Three spinless fermions in a double well, in one dimension

Three spinless fermions (ħ = m = 1) move in the continuum on the whole line, in the potential v(x) = −6 exp(−(x + 1.5)²) − 6 exp(−(x − 1.5)²). They have the Rydberg-dressed repulsion w(r) = 1/[1 + r⁶]. E is the lowest level, and E′ the second level.

Bounds, including those on v and orbital energies, are rounded outwards (lower ones down, upper ones up). Gaps come from the printed numbers.

Cutting the line at ±23 with Neumann conditions can only lower E, and v ≥ −0.001 outside. With one, two or three particles out there, their repulsion dropped and the rest bounded as below, the energy is at least −8.925 − 0.001 = −8.926, −4.480 − 2 × 0.001 = −4.482 or −3 × 0.001 = −0.003. So a lower bound for |x| < 23 holds on the whole line, up to −8.926.

Inside the cuts, orbitals 1 to 5 have energies of at least −4.480, −4.451, −2.028, −1.685, −0.377. Dropping w gives E ≥ −4.480 − 4.451 − 2.028 = −10.959.

A preliminary trial state gives E ≤ −10.45. Bazley's inequality w ≥ P[P(w + c)⁻¹P]⁻¹P − c holds for any projection P and shift c > 0. If P keeps the orbital products with energy under the cutoff −10.45 + 3c, all others stay at or above −10.45, and a finite matrix gives the bound. Projected singly, the pairs in the orbitals (1,2,3), even or odd under exchange, would trade means for harmonic means:
pair | number | ⟨w⟩ | 1/⟨1/(w + 0.5)⟩ − 0.5
(1,2) odd | 1 | 0.440 − 0.434 ≈ 0.006 | 0.005
(1,3) odd | 1 | 0.333 − 0.084 ≈ 0.249 | 0.139
(2,3) odd | 1 | 0.330 − 0.062 ≈ 0.268 | 0.155
First order is about −10.959 + 0.006 + 0.249 + 0.268 ≈ −10.436. The cutoff −8.95 keeps three states and gives −10.570. The best trial state's main configurations in the first eight orbitals have these uncertified weights.
orbitals | energy | in that matrix's lowest state | in the best trial state
(1,2,3) | −4.480 − 4.451 − 2.028 = −10.959 | 1.0000 | 0.9939
(1,4,5) | −4.480 − 1.685 − 0.377 = −6.542 | left out | 0.0010
(2,3,5) | −4.451 − 2.028 − 0.377 = −6.856 | left out | 0.0008
(1,3,4) | −4.480 − 2.028 − 1.685 = −8.193 | left out | 0.0007
all others | – | under 0.0005 | 0.0036

Rayleigh–Ritz with walls at ±23 gives upper bounds, and gaps are relative to w's effect, 0.501.
c | cutoff | Neumann states | lower | upper | gap | time
0.5 | −8.95 | 3 | −10.57 | −10.43 | 28% | 0.12 s
1 | −7.45 | 28 | −10.513 | −10.440 | 15% | 0.21 s
2 | −4.45 | 182 | −10.471 | −10.455 | 3.2% | 0.43 s
3 | −1.45 | 1342 | −10.4621 | −10.4582 | 0.78% | 2.8 s
At the fixed cutoff −4.45, c = 0.1 gives −10.562, c = 1 gives −10.482, c = 2 gives −10.471 and c = 2.2 gives only the omitted states' −4.45 − 3 × 2.2 = −11.05. Altogether −10.4621 ≤ E ≤ −10.4582.

The same method encloses the other states.
state | bound without w (inside the cuts) | main orbitals and weight | lower | upper | minus E
second level | −10.616 | (1,2,4), 99% | −10.0910 | −10.0868 | [0.3672, 0.3753]
third level | −9.308 | (1,2,5), 80% | −8.9801 | −8.9725 | [1.4781, 1.4896]

Other repulsions give:
w | E | E′ − E
0.1/[1 + r⁶] | [−10.90639, −10.90614] | [0.34597, 0.34647]
0.25/[1 + r⁶] | [−10.8299, −10.8285] | [0.3493, 0.3522]
0.5/[1 + r⁶] | [−10.7060, −10.7013] | [0.3532, 0.3629]
1.5/[1 + r⁶] | [−10.248, −10.221] | [0.354, 0.410]